18 free fermions in a dodecomino

· · A · ·
· B C · ·
D E F · G
H I J K L

A to L are unit squares. Spinless fermions fill the lowest 18 levels λₙ of the continuum −∇² in their union, which has hard walls. Bound each level and the total energy. How evenly do they spread?

Bounds are rounded outwards (lower ones down, upper ones up). Gaps and percentages come from the printed bounds.

With area 12, the Li–Yau bound on the sum is 2π×18²/12 ≥ 169.6. Cutting the region into rectangles, and freeing each side that isn't entirely wall, lowers every level. A rectangle's levels are π² times the sum of (half-waves/length)² along x and y:

piece | size | hard on | levels/π²
A | 1×1 | left, right, top | 1 + (1/2)² = 5/4; too high: 1 + (3/2)² = 13/4
BC | 2×1 | left, right | (1/2)² + 0 = 1/4; 1 + 0 = 1; (1/2)² + 1 = 5/4; 1 + 1 = 2; too high: (3/2)² + 0 = 9/4
DEFHIJ | 3×2 | left, bottom | (1/6)² + (1/4)² = 13/144; (1/2)² + (1/4)² = 5/16; (1/6)² + (3/4)² = 85/144; (5/6)² + (1/4)² = 109/144; (1/2)² + (3/4)² = 13/16; (5/6)² + (3/4)² = 181/144; (7/6)² + (1/4)² = 205/144; (1/6)² + (5/4)² = 229/144; (1/2)² + (5/4)² = 29/16; (7/6)² + (3/4)² = 277/144; too high: (5/6)² + (5/4)² = 325/144
GL | 1×2 | right, bottom, top | (1/2)² + (1/2)² = 1/2; (1/2)² + 1 = 5/4; too high: (1/2)² + (3/2)² = 5/2
K | 1×1 | bottom, top | 0 + 1 = 1; 1 + 1 = 2; too high: 0 + 2² = 4

Hard partitions raise every level:

piece | size | levels/π²
A, K | 1×1 | 1 + 1 = 2; too high: 1 + 2² = 5
BCEFIJ | 2×3 | (1/2)² + (1/3)² = 13/36; (1/2)² + (2/3)² = 25/36; 1 + (1/3)² = 10/9; (1/2)² + 1 = 5/4; 1 + (2/3)² = 13/9; 1 + 1 = 2; (1/2)² + (4/3)² = 73/36; (3/2)² + (1/3)² = 85/36; (3/2)² + (2/3)² = 97/36; 1 + (4/3)² = 25/9; (1/2)² + (5/3)² = 109/36; (3/2)² + 1 = 13/4; too high: 1 + (5/3)² = 34/9
DH, GL | 1×2 | 1 + (1/2)² = 5/4; 1 + 1 = 2; 1 + (3/2)² = 13/4; too high: 2² + (1/2)² = 17/4

Crouzeix–Raviart levels μₙ on triangles of diameter at most h give 1/λₙ ≤ 1/μₙ + (0.1893h)² (Liu). This proves λ₂₂ ≥ 30.3, which lets the Lehmann–Goerisch method turn 21 piecewise polynomial Ritz functions into lower bounds. Level by level, there are four lower bounds and two upper ones:

n | ≥ cut | ≥ enclosing 5×4 box | ≥ Liu | ≥ Lehmann | ≤ Ritz | ≤ partitioned
1 | 0.89 | 1.01 | 2.64 | 2.6612 | 2.6613 | 3.57
2 | 2.46 | 2.19 | 5.39 | 5.4275 | 5.4276 | 6.86
3 | 3.08 | 2.86 | 6.56 | 6.6411 | 6.6412 | 10.97
4 | 4.93 | 4.04 | 9.22 | 9.3707 | 9.3708 | 12.34
5 | 5.82 | 4.16 | 9.66 | 9.7923 | 9.7924 | 12.34
6 | 7.47 | 5.94 | 11.05 | 11.2098 | 11.2099 | 12.34
7 | 8.01 | 6.02 | 11.57 | 11.7248 | 11.7250 | 14.26
8 | 9.86 | 6.93 | 12.91 | 13.0696 | 13.0697 | 19.74
9 | 9.86 | 7.13 | 14.15 | 14.3430 | 14.3431 | 19.74
10 | 12.33 | 8.78 | 15.77 | 16.0227 | 16.0229 | 19.74
11 | 12.33 | 9.10 | 16.79 | 17.0735 | 17.0737 | 19.74
12 | 12.33 | 10.26 | 19.16 | 19.5006 | 19.5012 | 19.74
13 | 12.40 | 10.48 | 19.21 | 19.5643 | 19.5648 | 20.02
14 | 14.05 | 11.44 | 19.35 | 19.7391 | 19.7393 | 23.31
15 | 15.69 | 11.86 | 22.06 | 22.5768 | 22.5782 | 26.60
16 | 17.88 | 12.33 | 23.61 | 24.1638 | 24.1661 | 27.42
17 | 18.98 | 13.42 | 24.83 | 25.3910 | 25.3954 | 29.89
18 | 19.73 | 14.82 | 26.85 | 27.4965 | 27.5055 | 32.08

Below, bracketing sums the cut and partitioned columns, and the finer Liu row and the last row sum theirs. The other rows are separate runs. Rows with a polynomial degree use Lehmann–Goerisch and Ritz, on meshes that are plain or graded towards the re-entrant corners. Liu's totals are compared with the last upper bound.

method | size | total ≥ | total ≤ | gap/upper | time
bracketing | 5 and 5 pieces | 188 | 331 | 43% | –
Liu, h = 0.50 | 268 edges | 215.2 | – | 22% | 40 ms
Liu, h = 0.13 | 4528 edges | 270.7 | – | 1.8% | 0.5 s
degree 2 | 77 functions | no bound, as Ritz value 21 is 36.37 | 307.1 | – | 6 ms
degree 3 | 187 functions | no bound, as Ritz value 21 is 30.36 | 278.3 | – | 10 ms
degree 3, graded | 595 functions | 251 | 278 | 9.7% | 60 ms
degree 5, graded | 2871 functions | 275.768 | 275.789 | 0.0076% | 0.3 s

A uniform gas would have 1.50 particles per unit area. The trial determinant has these densities, uncertified:

   ·    · 1.13    ·    ·
   · 1.41 1.74    ·    ·
1.48 2.19 1.70    · 1.00
1.50 1.74 1.58 1.34 1.19